One electron on the bare nuclei of C₂H₉NSi (SMILES NCC[SiH3])

The 13 nuclei of C₂H₉NSi are fixed by this idealized Z-matrix, in bohr and degrees:
N1
C2 N1 2.75
C3 C2 2.9 N1 110
Si4 C3 3.55 C2 115 N1 180
H5 N1 1.95 C2 109 C3 180
H6 N1 1.95 C2 110 C3 −60
H7 C2 2.05 N1 109 H5 60
H8 C2 2.05 N1 109 H5 −55
H9 C3 2.05 C2 110 N1 60
H10 C3 2.05 C2 110 N1 −55
H11 Si4 2.8 C3 110 C2 −60
H12 Si4 2.8 C3 110 C2 180
H13 Si4 2.8 C3 110 C2 60
One nonrelativistic electron in ℝ³ has H = −½Δ − Σ Zᵢ/rᵢ in atomic units. We enclose the deepest levels of this ion, C₂H₉NSi⁴¹⁺.

Bounds are rounded outwards (lower ones down, upper ones up). Percentages come from the printed numbers.

Near a nucleus Z, the other 12 attract by Φ + U₁ + U₂ + …, where the multipole Uₗ has the angular mean square (Mₗrˡ)²/(2l+1), so M₁ is the field. Its 1s level should be near e = −Z²/2 − Φ. Distances are shown rounded, but all sums use them unrounded.
Si4: Φ = 7/7.89 + 6/5.45 + 6/3.55 + 1/9.30 + 1/8.37 + 1/5.81 + 1/5.88 + 1/4.57 + 1/4.67 + 3×1/2.8 ≈ 5.752, so e ≈ −103.752. The fields, 0.48 from C3, 0.20 from C2, 0.13 from H11, 0.13 from H12 and 8 more, combine to M₁ = 0.796; M₂ = 0.151 and M₃ = 0.071.

Cutting space into disjoint balls and their exterior, with Neumann conditions, lowers every level. For a nucleus alone in a ball of radius d, the slopes of hydrogen's regular s and p solutions at Zd give floors, in units of Z²: Si (d = 1) has its first two levels above −0.501×196 and −0.127×196; N (d = 0.7) has no level under −0.508×49; C (d = 0.7) has no level under −0.522×36; H (d = 0.6) has no level under −2.557. In N1's ball the others attract by at most Σ Z/(distance − 0.7) ≈ 6/2.05 + 6/3.93 + 14/7.19 + 2×1/1.25 + 2×1/3.23 + 1/4.40 + 1/4.33 + 2×1/8.14 + 1/9.15, which rounds up to 9.5. The exterior's potential is harmonic, so it is lowest on some ball's surface. For each ball, here are that attraction, the floors under its first two levels, and the floor under the potential on its surface.
ball | others | first | second | surface
N1 | 9.5 | −34.4 | – | −19.5
C2 | 12.3 | −31.1 | – | −20.9
C3 | 12.6 | −31.4 | – | −21.2
Si4 | 7.7 | −105.9 | −32.6 | −21.7
H9 (the worst H) | 12.8 | −15.4 | – | −14.5
So at most one level lies under ρ = −34.4, set by N1's first level, and the ground energy is at least −105.9, against −882 for the united atom. The balls tried give no ρ a full hartree above the 1s levels of C and N, so those aren't enclosed.

With that count, Temple's lower bound lies about σ²/(−34.4 − e) under the energy of a trial function with variance σ². A plain 1s has σ² ≈ M₁²/Z² + 9M₂²/2Z⁴ + 45M₃²/Z⁶. The factor 1 + Σ Uₗ(1/(lZ²) + r/((l+1)Z)), over l ≤ L, cancels those multipoles and gains about 9M₁²/4Z⁴ + 15M₂²/2Z⁶ + 525M₃²/8Z⁸.
Si4: σ² ≈ 0.796²/196 + 0.151²/8537 + 0.071²/167323 ≈ 0.0032, and with every remainder bounded it is at most 0.0033, costing 0.0033/69.4 = 4.8×10⁻⁵. Polarizing gains 3.7×10⁻⁵ + 2.3×10⁻⁸ + 2.2×10⁻¹⁰, and leaves σ² ≤ 3.0×10⁻⁶, 4.2×10⁻⁸, 1.1×10⁻⁸ for L = 1, 2, 3.

Temple's and Ritz's bounds take 0.1 s of interval arithmetic. The table has the level's enclosure without polarization, its widths before rounding as L grows, and the best enclosure.
level | near | L=0 | widths at L=1, 2, 3 | best | width/Φ
1 | Si4 | [−103.751940, −103.751892] | 4×10⁻⁸, 6×10⁻¹⁰, 1×10⁻¹⁰ | [−103.751929455, −103.751929454] | 2×10⁻⁸%

To more digits Si4's e is in [−103.7518924, −103.7518923], so level 1 lies between 3.70×10⁻⁵ and 3.72×10⁻⁵ below it. The balls' −105.9 was 2.1% too low.